A renormalized lower bound for the spin-1 Ising chain with rhombic anisotropy and a field along z

Each site n ∈ ℤ has a spin Sₙ of length 1 (ħ = 1), and

H = Σₙ [SˣₙSˣₙ₊₁ − 0.5 [(Sˣₙ)² − (Sʸₙ)²] − 2 Sᶻₙ].

Bound the ground-state energy per site, e, by consistent marginals that a matrix-product tensor compresses.

Bounds are rounded outwards (lower ones down, upper ones up). Gaps come from the printed numbers.

Take the matrix-product state with A(+) = [[12, 0], [0, −4]], A(0) = [[0, 5], [−5, 0]] and A(−) = [[2, 0], [0, −2]]. On the entries 11, 12, 22 of a symmetric M, its transfer map M → ΣAMAᵀ is [[148, 0, 25], [0, −77, 0], [25, 0, 20]], with leading eigenvalue 84 + √4721 ≈ 152.71. Contracting with the fixed point [[0.841, 0], [0, 0.159]] (shown rounded) on both sides gives ⟨SˣₙSˣₙ₊₁⟩ = −0.23700, ⟨(Sˣₙ)² − (Sʸₙ)²⟩ = 0.30714 and ⟨Sᶻₙ⟩ = 0.88805, so e ≤ −2.1666. Bond dimension χ = 16 gives e ≤ −2.167314. The best product state found has −2.087809, which puts the correlation energy at about 0.079505. Gaps to −2.167314, in brackets below, are fractions of that.

Minimizing the energy over density matrices of a window whose left and right marginals agree gives e ≥ −2.254 on 2 sites (109%), −2.196 on 3 (36%), −2.179 on 4 (15%) and −2.1727 on 5 (6.8%), the last in 3 s.

Beyond four sites, keep only ω = (1⊗W⊗1)ρ(1⊗W⊗1)ᵀ, of side 9χ², where W sends the inner spins to the product of their matrices: ++ → [[144, 0], [0, 16]], +0 → [[0, 60], [20, 0]], +− → [[24, 0], [0, 8]], 0+ → [[0, −20], [−60, 0]], 00 → [[−25, 0], [0, −25]], 0− → [[0, −10], [−10, 0]], −+ → [[24, 0], [0, 8]], −0 → [[0, 10], [10, 0]], −− → [[4, 0], [0, 4]], and so on. If R and L multiply in one more spin's matrix on the right and on the left, the next length's ω′ ⪰ 0 has tr_right ω′ = (1⊗R)ω(1⊗R)ᵀ and tr_left ω′ = (L⊗1)ω(L⊗1)ᵀ. The state is also averaged over the rotation by π about z, which the four-site ρ must respect. The true state meets all these conditions whatever the tensor, so each entry below is a lower bound on e. A column ends when it stalls, closes the gap or grows costly.

sites | side of ρ | the tensor above | a χ = 3 tensor with energy −2.16719
6 | 729 | −2.1700 (3.4%), 0.4 s | −2.1700 (3.4%), 2 s
8 | 6561 | −2.16808 (0.96%), 0.7 s | −2.16807 (0.95%), 6 s
12 | 3¹² | −2.16745 (0.17%), 1 s | −2.16744 (0.16%), 13 s
16 | 3¹⁶ | −2.167402 (0.11%), 2 s | −2.167390 (0.096%), 21 s
24 | 3²⁴ | −2.167399 (0.11%), 3 s | −2.167386 (0.091%), 39 s
32 | 3³² | −2.167398 (0.11%), 4 s | not run

Compression leaves a gap of 0.000072 at best in this table, 75 times smaller than the 0.005386 of five full sites. A random χ = 2 tensor gives −2.1717 (5.5%) on 12 sites. Altogether −2.167386 ≤ e ≤ −2.167314. The lower bound comes from the table's entry for 24 sites and χ = 3, and the upper from the state with χ = 16, by separate certificates that are not printed.

uncertified mean | optimum on 24 sites, χ = 3 | a trial state of large χ
SˣₙSˣₙ₊₁ | −0.2410 | −0.2405
(Sˣₙ)² − (Sʸₙ)² | 0.3037 | 0.3036
Sᶻₙ | 0.8873 | 0.8875